Power iteration with two-sided bounds for hard-core bosons on an open chain of four sites

The bonds ⟨ij⟩ are 1–2, 2–3, 3–4. N bosons, at most one to a site, have H = Σ [V nᵢnⱼ − t(bᵢ†bⱼ + bⱼ†bᵢ)]. Enclose the lowest eigenvalue E₀ for
  (a) N = 2; t = 1; V = −1 on 2–3 and −4 elsewhere
  (b) N = 2; t = 2; V = 1
  (c) N = 2; t = 3; V = −1 on 2–3 and −4 elsewhere
  (d) N = 2; t = 2 on 2–3 and 3 elsewhere; V = 4

Bounds are rounded outwards (lower ones down, upper ones up). Percentages come from the rounded numbers as printed.

(a) No off-diagonal element is positive, so by Perron–Frobenius some ground state is nonnegative and has every symmetry. Up to the site permutation (1 4)(2 3), the amplitudes (with their weights) are ψ₁ on 1100 (2), ψ₂ on 1010 (2), ψ₃ on 1001 (1), ψ₄ on 0110 (1). The weight w counts the configurations that share an amplitude. H is symmetric for the squared norm Σ wψ², and ⟨H⟩ = Σ wψ(Hψ)/Σ wψ². On the amplitudes, H acts as
  (Hψ)₁ = −4ψ₁ − ψ₂
  (Hψ)₂ = −ψ₁ − ψ₃ − ψ₄
  (Hψ)₃ = −2ψ₂
  (Hψ)₄ = −2ψ₂ − ψ₄

For any positive ψ, E₀ lies between the least and the greatest ratio Hψ/ψ (Collatz–Wielandt), taken entry by entry. A well-chosen constant minus H amplifies the ground state. Apply −H repeatedly, removing common factors. Each row gives valid bounds, rounded outwards, with the first entry that sets each, and the best are kept:
ψ | Hψ | least ratio | greatest ratio
(1, 1, 1, 1) | (−5, −3, −2, −3) | −5.0000 (ψ₁) | −2.0000 (ψ₃)
(5, 3, 2, 3) | (−23, −10, −6, −9) | −4.6000 (ψ₁) | −3.0000 (ψ₃)
(23, 10, 6, 9) | (−102, −38, −20, −29) | −4.4348 (ψ₁) | −3.2222 (ψ₄)
(102, 38, 20, 29) | (−446, −151, −76, −105) | −4.3726 (ψ₁) | −3.6206 (ψ₄)
(446, 151, 76, 105) | (−1935, −627, −302, −407) | −4.3386 (ψ₁) | −3.8761 (ψ₄)
The last ψ has ⟨H⟩ = −1981061/460235 ≤ −4.3044.

Hence −4.3386 ≤ E₀ ≤ −4.3044, a gap of 11% of the trial energy's depth below the best unsymmetrized configuration (at −4). Numerically (uncertified) E₀ ≈ −4.3086, so the lower bound has 88% of the slack.

(b) Now
  (Hψ)₁ = ψ₁ − 2ψ₂
  (Hψ)₂ = −2ψ₁ − 2ψ₃ − 2ψ₄
  (Hψ)₃ = −4ψ₂
  (Hψ)₄ = −4ψ₂ + ψ₄

Apply 3 − H repeatedly:
ψ | Hψ | least ratio | greatest ratio
(1, 1, 1, 1) | (−1, −6, −4, −3) | −6.0000 (ψ₂) | −1.0000 (ψ₁)
(4, 9, 7, 6) | (−14, −34, −36, −30) | −5.1429 (ψ₃) | −3.5000 (ψ₁)
(26, 61, 57, 48) | (−96, −262, −244, −196) | −4.2951 (ψ₂) | −3.6923 (ψ₁)
(174, 445, 415, 340) | (−716, −1858, −1780, −1440) | −4.2892 (ψ₃) | −4.1149 (ψ₁)
The last ψ has ⟨H⟩ = −3131088/744427 ≤ −4.2060.

Hence −4.2892 ≤ E₀ ≤ −4.2060, a gap of 2.0% of the trial energy's depth below the best unsymmetrized configuration (at 0). Numerically E₀ ≈ −4.2066, so the lower bound has over 99% of the slack.

(c) Now
  (Hψ)₁ = −4ψ₁ − 3ψ₂
  (Hψ)₂ = −3ψ₁ − 3ψ₃ − 3ψ₄
  (Hψ)₃ = −6ψ₂
  (Hψ)₄ = −6ψ₂ − ψ₄

Apply 4 − H repeatedly:
ψ | Hψ | least ratio | greatest ratio
(1, 1, 1, 1) | (−7, −9, −6, −7) | −9.0000 (ψ₂) | −6.0000 (ψ₃)
(11, 13, 10, 11) | (−83, −96, −78, −89) | −8.0910 (ψ₄) | −7.3846 (ψ₂)
(127, 148, 118, 133) | (−952, −1134, −888, −1021) | −7.6767 (ψ₄) | −7.4960 (ψ₁)
The last ψ has ⟨H⟩ = (−241808 − 335664 − 104784 − 135793)/(32258 + 43808 + 13924 + 17689) ≤ −7.5971.

Hence −7.6767 ≤ E₀ ≤ −7.5971, a gap of 2.2% of the trial energy's depth below the best unsymmetrized configuration (at −4). Numerically E₀ ≈ −7.5982, so the lower bound has 99% of the slack.

(d) Now
  (Hψ)₁ = 4ψ₁ − 2ψ₂
  (Hψ)₂ = −2ψ₁ − 3ψ₃ − 3ψ₄
  (Hψ)₃ = −6ψ₂
  (Hψ)₄ = −6ψ₂ + 4ψ₄

Apply 5 − H repeatedly:
ψ | Hψ | least ratio | greatest ratio
(1, 1, 1, 1) | (2, −8, −6, −2) | −8.0000 (ψ₂) | 2.0000 (ψ₁)
(3, 13, 11, 7) | (−14, −60, −78, −50) | −7.1429 (ψ₄) | −4.6153 (ψ₂)
(29, 125, 133, 85) | (−134, −712, −750, −410) | −5.6960 (ψ₂) | −4.6206 (ψ₁)
The last ψ has ⟨H⟩ = (−7772 − 178000 − 99750 − 34850)/(1682 + 31250 + 17689 + 7225) ≤ −5.5383.

Hence −5.696 ≤ E₀ ≤ −5.5383, a gap of 2.8% of the trial energy's depth below the best unsymmetrized configuration (at 0). Numerically E₀ ≈ −5.5483, so the lower bound has 94% of the slack.